Testing eight moments of four fermion modes

The c are fermion operators, and n = c†c. Does any state have these means?
  (a) ⟨n₂⟩ = 0.4, ⟨n₄⟩ = 0.2, ⟨n₁n₂⟩ = 0.16, ⟨n₁n₄⟩ = 0, ⟨n₂n₄⟩ = 0.04, ⟨c†₂c₄⟩ = −0.2, ⟨n₁c†₂c₄⟩ = 0, ⟨c†₁c†₄c₃c₂⟩ = 0.1
  (b) ⟨n₂⟩ = 0.54, ⟨n₄⟩ = 0.46, ⟨n₁n₂⟩ = 0, ⟨n₁n₄⟩ = 0.02, ⟨n₂n₄⟩ = 0.32, ⟨c†₂c₄⟩ = −0.32, ⟨n₁c†₂c₄⟩ = 0, ⟨c†₁c†₄c₃c₂⟩ = 0.18
  (c) ⟨n₂⟩ = 0.66, ⟨n₄⟩ = 0.56, ⟨n₁n₂⟩ = 0.16, ⟨n₁n₄⟩ = 0.06, ⟨n₂n₄⟩ = 0.26, ⟨c†₂c₄⟩ = 0.12, ⟨n₁c†₂c₄⟩ = 0.46, ⟨c†₁c†₄c₃c₂⟩ = −0.32
  (d) ⟨n₂⟩ = 0.1, ⟨n₄⟩ = 0.6, ⟨n₁n₂⟩ = 0.1, ⟨n₁n₄⟩ = 0.4, ⟨n₂n₄⟩ = 0, ⟨c†₂c₄⟩ = 0.3, ⟨n₁c†₂c₄⟩ = −0.1, ⟨c†₁c†₄c₃c₂⟩ = −0.4

(a) For A = x₁·c†₂c₄c₁ + x₂·n₄c₁ + x₃·n₄c₃ with real x, every state has ⟨A†A + AA†⟩ = xᵀMx ≥ 0 (the T2 condition). Here Mᵢⱼ is the real part of ⟨Oᵢ†Oⱼ + OⱼOᵢ†⟩, for the operators O in A. The given means are real, so the adjoint of each operator has the same mean:
  M₁₁ = ⟨n₂⟩ − ⟨n₁n₂⟩ + ⟨n₁n₄⟩ − ⟨n₂n₄⟩; M₁₂ = ⟨c†₂c₄⟩ − ⟨n₁c†₂c₄⟩; M₁₃ = ⟨c†₁c†₄c₃c₂⟩
  M₂₂ = ⟨n₄⟩; M₂₃ = 0
  M₃₃ = ⟨n₄⟩
With the given numbers, M = [[0.2, −0.2, 0.1], [−0.2, 0.2, 0], [0.1, 0, 0.2]]. No principal 2 × 2 minor is negative. Completing squares,
  10xᵀMx = 2(−x₁ + x₂)² + (1/2)(x₁ + 2x₃)² − (1/2)x₁².

The squared forms are independent, so a negative coefficient makes xᵀMx negative for some x, and no state has these means. For example, A = 2n₄c₁ − n₄c₃ + 2c†₂c₄c₁ demands 4⟨n₂⟩ + 5⟨n₄⟩ + 8⟨c†₂c₄⟩ − 4⟨n₁n₂⟩ + 4⟨n₁n₄⟩ − 4⟨n₂n₄⟩ − 8⟨n₁c†₂c₄⟩ − 4⟨c†₁c†₄c₃c₂⟩ ≥ 0, but 4·0.4 + 5·0.2 + 8·(−0.2) − 4·0.16 − 4·0.04 − 4·0.1 = −0.2.

(b) With the given numbers, M = [[0.24, −0.32, 0.18], [−0.32, 0.46, 0], [0.18, 0, 0.46]]. Completing squares,
  50xᵀMx = (1/23)(−16x₁ + 23x₂)² + (1/460)(20x₁ + 207x₃)² − (1403/20)x₃².

No state has these means: A = n₄c₁ − n₄c₃ + 2c†₂c₄c₁ demands 4⟨n₂⟩ + 2⟨n₄⟩ + 4⟨c†₂c₄⟩ − 4⟨n₁n₂⟩ + 4⟨n₁n₄⟩ − 4⟨n₂n₄⟩ − 4⟨n₁c†₂c₄⟩ − 4⟨c†₁c†₄c₃c₂⟩ ≥ 0, but 4·0.54 + 2·0.46 + 4·(−0.32) + 4·0.02 − 4·0.32 − 4·0.18 = −0.12.

(c) With the given numbers, M = [[0.3, −0.34, −0.32], [−0.34, 0.56, 0], [−0.32, 0, 0.56]]. Completing squares,
  50xᵀMx = (4/7)(−4x₁ + 7x₃)² + (1/28)(−17x₁ + 28x₂)² − (125/28)x₁².

No state has these means: A = n₄c₁ + n₄c₃ + 2c†₂c₄c₁ demands 4⟨n₂⟩ + 2⟨n₄⟩ + 4⟨c†₂c₄⟩ − 4⟨n₁n₂⟩ + 4⟨n₁n₄⟩ − 4⟨n₂n₄⟩ − 4⟨n₁c†₂c₄⟩ + 4⟨c†₁c†₄c₃c₂⟩ ≥ 0, but 4·0.66 + 2·0.56 + 4·0.12 − 4·0.16 + 4·0.06 − 4·0.26 − 4·0.46 + 4·(−0.32) = −0.32.

(d) With the given numbers, M = [[0.4, 0.4, −0.4], [0.4, 0.6, 0], [−0.4, 0, 0.6]]. Completing squares,
  5xᵀMx = (1/3)(2x₁ + 3x₂)² + (2/3)(x₁ − 3x₃)² − 3x₃².

No state has these means: A = −n₄c₁ + n₄c₃ + 2c†₂c₄c₁ demands 4⟨n₂⟩ + 2⟨n₄⟩ − 4⟨c†₂c₄⟩ − 4⟨n₁n₂⟩ + 4⟨n₁n₄⟩ − 4⟨n₂n₄⟩ + 4⟨n₁c†₂c₄⟩ + 4⟨c†₁c†₄c₃c₂⟩ ≥ 0, but 4·0.1 + 2·0.6 − 4·0.3 − 4·0.1 + 4·0.4 + 4·(−0.1) + 4·(−0.4) = −0.4.